Order of two Bloch levels at Γ in a hexagonal lattice with space group P6̄2m

A particle in the infinite continuum has H = −∇² + V, with

V = 0.1 C₁ − 0.05 C₂
C₁ = [cos x + cos y + cos(x − y)] cos z
C₂ = [sin(2x − y) − sin(x − 2y) − sin(x + y)] cos z

The coordinates are the phases bᵢ·r of the cell's reciprocal basis, so ∇² = ∂x² + ∂x∂y + ∂y² + 0.25∂z², with energies in units of ħ²b₁²/2m. Reciprocal vectors G = (h, j, l) have integer entries, and |G|² = h² + hj + j² + 0.25l².

At Bloch vector k = (0, 0, 0), sector A is even under (x, y, z) → (−x, −x + y, z) and (y, x, −z). Sector B is even under (−x, −x + y, z), and odd under (−x + y, −x, −z). Bound their lowest levels, E_A and E_B, and Δ = E_B − E_A.

Bounds and percentage ranges are rounded outwards (lower limits down, upper ones up), and each term in a sum's upper bound is rounded up. Percentages and bounds on Δ come from the printed numbers.

Term by term V ≥ −(0.1×3 + 0.05×3) = −0.45, and subdividing the cell proves V ≥ v = −0.301.

Sector A has symmetrized waves of kinetic energy 0, 0.25, 1, …, of which three are needed.

function | kinetic energy t | mean square
f₁ = 1 | 0 | 1
f₂ = [cos x + cos y + cos(x − y)] cos z | 1.25 | 3/4
f₃ = [sin(2x − y) − sin(x − 2y) − sin(x + y)] cos z | 3.25 | 3/4

C₁f₁ = f₂
C₂f₁ = f₃
Vf₁ = 0.1 f₂ − 0.05 f₃

So f₁ has energy θ = 0, and squared couplings (after normalization) w₂ = 0.1²×(3/4) = 0.0075 and w₃ = 0.05²×(3/4) = 0.001875. W = V − v is nonnegative with mean 0.301 in f₁, so Cauchy–Schwarz gives W ≥ |Wf₁⟩⟨Wf₁|/⟨f₁, Wf₁⟩ (Aronszajn). This rank-one term lifts the lowest level of −∇² + v from −0.301 to at least E, for any E between that and the next level, −0.051, at which Σ w/(t + v − E) ≤ 0.301²/(E + 0.301) − 0.301. At E = −0.052 the left side is 0.0075/1.001 + 0.001875/3.001 ≤ 0.0075 + 0.0007 = 0.0082 and the right is at least 0.0628, so E_A ≥ −0.052. V averages 0 in f₂, so f₁ + u f₂ has energy (0.15 u + 0.9375 u²)/(1 + 0.75 u²), and u = −0.08 gives E_A ≤ −0.005.

Sector B starts at t = 0.25, 1, 1.25, …, of which three are needed.

function | t | mean square
g₁ = sin z | 0.25 | 1/2
g₂ = [cos x + cos y + cos(x − y)] sin 2z | 2 | 3/4
g₃ = [sin(2x − y) − sin(x − 2y) − sin(x + y)] sin 2z | 4 | 3/4

C₁g₁ = (1/2) g₂
C₂g₁ = (1/2) g₃
Vg₁ = 0.05 g₂ − 0.025 g₃

Here θ = 0.25, and w₂ = 0.05²×(3/2) = 0.00375 and w₃ = 0.025²×(3/2) = 0.0009375. Now W has mean 0.301, and E = 0.2471 lies between −0.051 and 0.699. The sum is 0.00375/1.4519 + 0.0009375/3.4519 ≤ 0.00259 + 0.00028 = 0.00287, against 0.301²/0.2981 − 0.301 ≥ 0.00292, so E_B ≥ 0.2471. V averages 0 in g₂, so g₁ + u g₂ has energy (0.25 + 0.15 u + 3 u²)/(1 + 1.5 u²), and u = −0.029 gives E_B ≤ 0.2479.

So far 0.2521 ≤ Δ ≤ 0.2999, which already puts A lower. Now let P project on a sector's n functions of least kinetic energy, listed above or not. Ritz's upper bound ignores the rest. Schur's lower bound keeps the couplings to them, but lowers V to −0.301 among them. Aronszajn's lowers W = V + 0.301 ≥ 0 to WP(PWP)⁻¹PW, and also bounds the second level, which Temple's inequality needs.

sector | n | Ritz (upper) | Schur | Aronszajn | Temple | (upper − best lower)/splitting | time
A | 1 | 0.000 | −0.052 | −0.052 | no bound | 20% | 4 ms
A | 4 | 0.0000 | −0.0086 | −0.0081 | −0.0397 | 3.2% | 5 ms
A | 9 | −0.00602 | −0.00667 | −0.00667 | −0.01384 | 0.26% | 5 ms
A | 21 | −0.0066078 | −0.0066092 | −0.0066092 | −0.0066453 | 0.00055% | 7 ms
B | 1 | 0.2500 | 0.2471 | 0.2471 | 0.2395 | 1.1% | 4 ms
B | 3 | 0.2500 | 0.2471 | 0.2471 | 0.2436 | 1.1% | 3 ms
B | 8 | 0.24786 | 0.24757 | 0.24758 | 0.24657 | 0.11% | 4 ms
B | 18 | 0.24760167 | 0.24760143 | 0.24760143 | 0.24759927 | 9.4×10⁻⁵% | 6 ms

Hence 0.25420923 ≤ Δ ≤ 0.25421087, and A is lower. Among all the levels at this k (uncertified), E_A is band 1 and E_B is band 3.

First-order perturbation theory gives Δ = 0.25. Second order gives 0 − 0.0075/1.25 − 0.001875/3.25 ≈ −0.00657692 for A, which is provably too high, by 0.012% to 0.013% of |Δ|. For B it gives 0.25 − 0.00375/1.75 − 0.0009375/3.75 ≈ 0.24760714, which is provably too high, by about 0.0022% of |Δ|.

Against E_A ≈ −0.0066091 (from a more precise calculation), at n = 9 the Ritz value, −0.0060280, is 0.0005811 too high and the Schur bound, −0.0066681, is 0.0000590 too low. The omitted part of the state has mean kinetic energy 3.3 and mean potential −0.001 (uncertified), where the bound assumes −0.301. Giving every omitted function the least of their kinetic energies, 3.25, makes the Schur bound −0.0066706, which changes its error by under 5%. Using the floor −0.45 instead makes the Schur bound −0.0067020, which multiplies its error by 1.6.